Two-photon Rabi model: fifth level of a sector

A doublet (σz = ±1, σ₊ = σ₋† = |↑⟩⟨↓|) couples to an untruncated oscillator a. In units of a's quantum,
H = a†a + 1.5σz + 0.2(a² + a†²)(σ₊ + σ₋).
Enclose the fifth-lowest eigenvalue E among the states that H connects to |0,↓⟩ (no quanta).

Bounds are rounded outwards (lower ones down, upper ones up). Gaps come from the printed numbers.

a²σ₊ annihilates |0,↓⟩, and a†²σ₊ and a†²σ₋ alternately generate |0,↓⟩, |2,↑⟩, |4,↓⟩, |6,↑⟩, |8,↓⟩, …. In this chain d(n) = ⟨n|H|n⟩ and β(n) = ⟨n−1|H|n⟩², counting sites from 0.
|4j,↓⟩: d(2j) = 4j − 1.5, β(2j) = 0.04(4j)(4j−1).
|4j+2,↑⟩: d(2j+1) = (4j+2) + 1.5 = 4j + 3.5, β(2j+1) = 0.04(4j+2)(4j+1).
Thus d = −1.5, 3.5, 2.5, 7.5, 6.5, 11.5, 10.5, 15.5, … and β = 0, 0.08, 0.48, 1.2, 2.24, 3.6, 5.28, 7.28, ….

For any weight q > 0, a link can lower the energy by at most qψ(n)² + (β/q)ψ(n−1)², by a completed square. So H ≥ diag R, with R(n) = d(n) − q(n) − β(n+1)/q(n+1) and q(0) = 0. For the tail, q(2j) = 0.25(4j) and q(2j+1) = 0.32(4j+2) give
R(2j) = 4j − 1.5 − 0.25(4j) − 0.125(4j+1) = 2.5j − 1.625,
R(2j+1) = 4j + 3.5 − 0.32(4j+2) − 0.16(4j+3) = 2.08j + 2.38.
Beyond site 11, R(n) ≥ R(12) = 13.375 ≥ x = 7.8, so there the pivots of H − x, eliminated inwards by p(n) = d(n) − x − β(n+1)/p(n+1), are at least q(n). From q(12) = 6, rounding down:
p(11): 15.7 − 22.08/6 → 12.02
p(10): 10.7 − 18.48/12.02 → 9.162
p(9): 11.7 − 15.2/9.162 → 10.04
p(8): 6.7 − 12.24/10.04 → 5.48
p(7): 7.7 − 9.6/5.48 → 5.948
p(6): 2.7 − 7.28/5.948 → 1.476
p(5): 3.7 − 5.28/1.476 → 0.122
p(4): −1.3 − 3.6/0.122 → −30.809
p(3): −0.3 + 2.24/30.809 → −0.228
p(2): −5.3 + 1.2/0.228 → −0.037
p(1): −4.3 + 0.48/0.037 → 8.672
p(0): −9.3 − 0.08/8.672 → −9.31
With four negative pivots, Sylvester's law of inertia allows at most four levels below x, so E ≥ 7.8.

Cutting the chain after site 11 can only raise each level (Ritz). At x = 7.803, rounding up:
p(11): 15.697 → 15.697
p(10): 10.697 − 18.48/15.697 → 9.52
p(9): 11.697 − 15.2/9.52 → 10.101
p(8): 6.697 − 12.24/10.101 → 5.486
p(7): 7.697 − 9.6/5.486 → 5.948
p(6): 2.697 − 7.28/5.948 → 1.474
p(5): 3.697 − 5.28/1.474 → 0.115
p(4): −1.303 − 3.6/0.115 → −32.607
p(3): −0.303 + 2.24/32.607 → −0.234
p(2): −5.303 + 1.2/0.234 → −0.174
p(1): −4.303 + 0.48/0.174 → −1.544
p(0): −9.303 + 0.08/1.544 → −9.251
Five are negative, so E < 7.803.

Likewise, with more digits and enough sites to converge, for levels 1 to 6:
level | uncoupled | lower | upper
1 | −1.5 | −1.5164 | −1.5163
2 | 2.5 | 1.9542 | 1.9543
3 | 3.5 | 3.7912 | 3.7913
4 | 6.5 | 5.0655 | 5.0656
5 | 7.5 | 7.8015 | 7.8016
6 | 10.5 | 8.7467 | 8.7468
Levels 5 and 6 stay at least 0.945 apart.

Levels 4 to 6 have the mean spacing D ≈ 1.84. Each row is a separate certificate, whose pivots keep more digits than the worked ones.
last site kept | lower (pivots) | upper (chain cut there) | gap/D | time
4 | 5.87 (tail) | 8.71 | 1.5 | 3 ms
5 | 5.87 (tail) | 8.43 | 1.4 | 4 ms
7 | 7.73 | 7.92 | 0.10 | 5 ms
10 | 7.8006 | 7.8022 | 8.7e-4 | 4 ms
12 | 7.801487 | 7.801509 | 1.2e-5 | 4 ms
15 | 7.801500262 | 7.801500285 | 1.3e-8 | 7 ms
(tail): set by the least R further out.

The uncertified eigenvector's largest weights are 41% on |12,↓⟩, 29% on |6,↑⟩ and 17% on |10,↑⟩, with ⟨a†a⟩ ≈ 10.1 and ⟨σz⟩ ≈ 0.100.